Sturmian bounds for He₂H₃⁶⁺ as a piece of the face-centred cubic lattice

Nuclei 1–5, of charges 1, 2, 1, 2, 1, are fixed at (0,0,1), (1,0,0), (2,0,1), (3,1,1) and (4,1,0), in units of 0.6/√2. An electron in ℝ³, at distances r₁, …, r₅ from them, has H = −½Δ − 1/r₁ − 2/r₂ − 1/r₃ − 2/r₄ − 1/r₅ in atomic units. We enclose its ground energy E.

Bounds are rounded outwards (lower ones down, upper ones up), and the ratios Mv/v up for E's lower bound and down for its upper one. Gaps and percentages of −E come from the printed bounds.

The point group is C₁, and no two sites are equivalent. The table gives the distances Rᵢⱼ, the potential of the other charges Zⱼ, and ⟨H⟩ (rounded up) in each nucleus's own 1s orbital. Distances, overlaps and matrices are shown rounded, but used unrounded.
site | to 1 | to 2 | to 3 | to 4 | to 5 | Σ Zⱼ/Rᵢⱼ | 1s energy
1 | 0 | 0.6 | 0.849 | 1.34 | 1.8 | 6.56 | −4.77
2 | 0.6 | 0 | 0.6 | 1.04 | 1.34 | 6.00 | −7.23
3 | 0.849 | 0.6 | 0 | 0.6 | 1.04 | 8.81 | −5.45
4 | 1.34 | 1.04 | 0.6 | 0 | 0.6 | 6.00 | −7.23
5 | 1.8 | 1.34 | 1.04 | 0.6 | 0 | 6.34 | −4.70
Site 2 gives E ≤ −7.23, and merging all 7 units of charge gives E ≥ −24.5.

In the inner product of −½Δ + k²/2, k/rᵢ = Σₙ Pᵢₙ/n, where Pᵢₙ projects on the n² Sturmians of shell n about site i (hydrogen orbitals, all with exponent k). So H ≥ −k²/2 exactly when K = Σ ZᵢPᵢₙ/n is at most k (Birman–Schwinger). Past shell N, replacing 1/n by 1/(N+1) raises K and gives a lower bound on E, while replacing it by 0 gives an upper bound. As Σₙ Pᵢₙ = 1, either leaves a finite matrix.

For N = 1, K ≤ 3.5 + ½Σ ZᵢPᵢ₁, and that sum's nonzero eigenvalues are those of Mᵢⱼ = S(Rᵢⱼ)Zⱼ, with the overlap S(R) = (1+kR)e^(−kR). For a positive v, the top one lies between the least and greatest (Mv)ᵢ/vᵢ (Collatz–Wielandt). At k = 4.7, S(0.6) = 0.228, S(0.849) = 0.092, S(1.04) = 0.045, S(1.34) = 0.013 and S(1.8) = 0.0020. Here are M and a v:
M | 1 | 2 | 3 | 4 | 5 | v | Mv/v
1 | 1 | 0.455 | 0.092 | 0.027 | 0.002 | 2 | 2.105
2 | 0.228 | 2 | 0.228 | 0.089 | 0.013 | 4 | 2.381
3 | 0.092 | 0.455 | 1 | 0.455 | 0.045 | 3 | 2.306
4 | 0.013 | 0.089 | 0.228 | 2 | 0.228 | 4 | 2.381
5 | 0.002 | 0.027 | 0.045 | 0.455 | 1 | 2 | 2.033
So K ≤ 3.5 + 2.381/2 ≤ 4.7, and E ≥ −11.045.
For the upper bound, K ≥ Σ ZᵢPᵢ₁. At k = 3.05, S(0.6) = 0.454, S(0.849) = 0.270, S(1.04) = 0.175, S(1.34) = 0.085 and S(1.8) = 0.027. Here are M and a v:
M | 1 | 2 | 3 | 4 | 5 | v | Mv/v
1 | 1 | 0.908 | 0.270 | 0.170 | 0.027 | 3 | 3.273
2 | 0.454 | 2 | 0.454 | 0.350 | 0.085 | 5 | 3.127
3 | 0.270 | 0.908 | 1 | 0.908 | 0.175 | 5 | 3.082
4 | 0.085 | 0.350 | 0.454 | 2 | 0.454 | 5 | 3.127
5 | 0.027 | 0.170 | 0.175 | 0.908 | 1 | 3 | 3.115
So K reaches 3.082 ≥ 3.05, and E ≤ −4.65125.

More shells, with k tuned, give these bounds in interval arithmetic.
N | functions | tail 7/(N+1) | lower | upper | gap/(−E) | time
1 | 5 | 7/2 | −11.0 | −4.7 | 75% | 40 ms
2 | 25 | 7/3 | −8.91 | −6.87 | 24% | 30 ms
3 | 70 | 7/4 | −8.56 | −7.94 | 7.4% | 30 ms
4 | 150 | 7/5 | −8.48 | −8.25 | 2.7% | 60 ms
6 | 455 | 1 | −8.432 | −8.369 | 0.75% | 0.3 s
8 | 1020 | 7/9 | −8.421 | −8.393 | 0.33% | 1.3 s
10 | 1925 | 7/11 | −8.417 | −8.401 | 0.19% | 5.0 s
From N = 6 to 10 the gap falls like N^−2.7. The upper bound passes site 2's −7.23 by N = 3. An uncertified Ritz calculation in 269 Gaussians gives −8.411.

A cut only misprices the weight beyond it. Here, uncertified, are the N = 10 trial state's weights ⟨Pᵢₙ⟩ in percent, the Gaussians' ⟨1/rᵢ⟩ = −∂E/∂Zᵢ, and the same derivative of the N = 2 lower bound.
site | n=1 | 2 | 3 | 4 | 5 | n>5 | ⟨1/rᵢ⟩ | at N=2
1 | 11.2 | 32.1 | 32.5 | 13.8 | 4.7 | 5.7 | 1.21 | 1.43
2 | 40.7 | 32.5 | 17.1 | 5.6 | 1.7 | 2.4 | 1.82 | 2.14
3 | 46.9 | 40.7 | 7.9 | 2.4 | 0.8 | 1.3 | 1.98 | 2.05
4 | 39.0 | 31.6 | 18.6 | 6.4 | 1.9 | 2.5 | 1.78 | 2.08
5 | 8.7 | 27.9 | 33.4 | 17.2 | 6.1 | 6.7 | 1.12 | 1.36
So ⟨−½Δ⟩ ≈ −8.411 + 1.21 + 2×1.82 + 1.98 + 2×1.78 + 1.12 ≈ 3.1. Cutting only some sites from 6 shells to 2 drops the lower bound from −8.432 to −8.546 for {5} (1.4% of −E), −8.527 for {1} (1.1%), −8.527 for {4} (1.1%), −8.519 for {2} (1.0%) and −8.453 for {3} (0.25%).

Changing the charge of {3}, at N = 6:
charge | E
0.25 | [−7.045, −6.980]
0.5 | [−7.487, −7.423]
0.75 | [−7.949, −7.885]
1 | [−8.432, −8.369]
1.25 | [−8.940, −8.877]
1.5 | [−9.475, −9.410]
E is concave in it, with slope −⟨1/r₃⟩. So the chords from 1 to 0.25 and 1.5 prove 1.7 ≤ ⟨1/r₃⟩ ≤ 2.22.